Second-order bounds on the local spin of K in quartet KSi

KSi has a bond of 3.08 Å, with z pointing from K to Si. Ĥ is the Coulomb Hamiltonian of 5 electrons (28 more are frozen) in 8 orbitals: 9σ² 10σ¹ 4π² of Hartree–Fock (ROHF) in def2-TZVP, and the 4 virtual combinations closest to the ANO-RCC-MB space. Its rounded integrals define a finite-basis problem, not the continuum one. Energies are in Eh, with totals counted from E(ROHF) = −888.044 Eh. The spin-averaged Fock levels are 9σ −0.456 (87% on Si), 10σ −0.050 (92% on Si), 4π −0.038 (94% on Si), 11σ 0.009 (95% on K), 5π 0.087 (93% on K) and 12σ 0.142 (83% on K). Percentages are uncertified weights of orbitals on atoms and, below, of vectors in excitations i → a of the ROHF determinant (only the largest are listed).

ψ is the lowest of 144 ⁴A₂ states (in C₂v), and A is the local spin of K, S² of the electrons in its valence atomic orbitals. Operators are projected on these states. Atomic orbitals are the valence ANO-RCC-MB functions, projected on the active orbitals and Löwdin-orthogonalized. Enclose ⟨A⟩ in ψ with a width quadratic in the error of the trial states φ: configuration interaction truncated by excitation rank. A sharp floor under the second level may be used. Bounds are rounded outwards. Widths are taken from the printed bounds; other table entries, intermediate steps and diagnostics use unrounded values.

As exceptions, shares of the width and ratios quoted in the text come from the printed numbers. The bound s on the sine of φ's angle to ψ is rounded up.

On the ⁴A₂ states, verified factorizations give A₋ = 0 ≤ A ≤ A₊ = 6. The second ⁴A₂ level (85% 10σ → 11σ), rounded down, is β = 0.084. A verified Cholesky factorization of Ĥ − β plus a rank-one term proves that only ψ lies below it (this step needs the whole matrix, and is not timed below). Let E and a be the means in φ, r = (Ĥ − E)φ, σ = ‖r‖ and f = (A − a)φ. By Temple and Eckart, the sine of φ's angle to ψ is at most s = σ/√(σ² + (β − E)²).

For x ⊥ φ, subtracting [Ĥ, |x⟩⟨φ| − |φ⟩⟨x|] from A leaves ⟨A⟩ unchanged since ψ is an eigenstate (the hypervirial theorem). In φ, the mean becomes a′ = a − 2⟨r, x⟩ and the spread ρ = ‖f − Kx‖, where K is Ĥ − E projected off φ. Splitting ψ along and across φ then puts ⟨A⟩ between a′ ∓ 2sρ + s²(A∓ − a′ ∓ 2σ‖x‖), and solving Kx ≈ f removes the term linear in s.

CISDT has E = −0.0049 and σ = 0.0007692, so s = 0.0007692/√(0.0007692² + 0.0889²) ≈ 0.00866. It has a = 0.383171, ‖f‖ = 0.4952 and ⟨r, f⟩ = −2.90×10⁻⁷. On f, K has mean 0.34766 and root mean square 0.42770, so the best multiple is x = (0.34766/0.42770²) f = 1.90 f, with ρ = 0.4952×√(1 − (0.34766/0.42770)²) ≈ 0.288. With x minimizing ρ among m vectors f, Kf, …:
m | ms | ρ | ‖x‖ | a′ | 2sρ | lower | upper
0 | – | 0.495 | 0 | 0.383171 | 0.00857 | 0.374 | 0.393
1 | 0.2 | 0.288 | 0.941 | 0.383172 | 0.00499 | 0.378 | 0.389
2 | 0.5 | 0.189 | 1.60 | 0.383177 | 0.00327 | 0.3798 | 0.3869
4 | 0.9 | 0.0852 | 2.38 | 0.383187 | 0.00147 | 0.3816 | 0.3851
8 | 1 | 0.0244 | 2.73 | 0.383178 | 0.000423 | 0.3827 | 0.3841
16 | 2 | 0.000678 | 2.81 | 0.383177 | 1.17×10⁻⁵ | 0.38313 | 0.38361

At m = 16 the bounds are 0.383177 − 1.17×10⁻⁵ − 7.49×10⁻⁵×(0.383 + 0.0043) and 0.383177 + 1.17×10⁻⁵ + 7.49×10⁻⁵×(5.617 + 0.0043). The two terms in ρ are then 4.9% of the width, against 90% at m = 0. The last x is 41% 4π → 5π, 38% 10σ → 11σ and 9.3% 10σ → 12σ, and its largest contributions to a′ − a are −7.5×10⁻⁶ (9σ 10σ 4π² → 11σ 5π² 12σ), 4.4×10⁻⁶ (9σ² 10σ 4π → 11σ 5π 12σ²) and 3.0×10⁻⁶ (9σ² 4π² → 5π² 12σ²).

Diagonalization gives 0.38318, from which these errors are counted. Each row uses the first m within 15% of its best width, and the last column divides its width by 0.0567, the distance from ROHF's 0.3265 to the uncertified true 0.3832 (A₋ or A₊ marks a bound no better than that):
φ | dimension | σ | s | error of a | of the last a′ | width at m = 0 | m used | lower | upper | relative width
ROHF | 1 | 0.0521 | 0.528 | −0.057 | −0.0030 | 2.5 | 4 | 0.1 | 2.1 | 35
CIS | 14 | 0.0511 | 0.519 | −0.053 | −0.0028 | 2.4 | 4 | 0.1 | 2.1 | 35
CISD | 59 | 0.0121 | 0.136 | 0.0013 | −0.00026 | 0.39 | 8 | 0.36 | 0.50 | 2.5
CISDT | 116 | 0.000769 | 0.00866 | −6.2×10⁻⁶ | −5.4×10⁻⁷ | 0.019 | 16 | 0.38313 | 0.38361 | 0.0085

From CIS to CISDT, s falls 60-fold, the plain width 130-fold and the corrected one 4200-fold. The ROHF value, 0.326516, is first excluded by CISD, and CISDT proves that correlation in this space raises ⟨A⟩ by 0.05661 to 0.05710.

Changing K–Si from 3.08 Å, with new orbitals, CISDT gives:
K–Si | ROHF | range | s | m | ρ | a′ | lower | upper
2.70 Å | 0.339 | [0, 6] | 0.0078 | 16 | 0.00046 | 0.39084 | 0.39080 | 0.39119
3.60 Å | 0.312 | [0, 6] | 0.013 | 16 | 0.0014 | 0.37913 | 0.37903 | 0.38002
4.20 Å | 0.32 | [0, 6] | 0.019 | 16 | 0.0034 | 0.4003 | 0.4000 | 0.4023
4.90 Å | 0.502 | [0, 6] | 0.032 | 16 | 0.0054 | 0.5624 | 0.5614 | 0.5680

So ⟨A⟩ is lower at 3.60 Å than at any other value shown.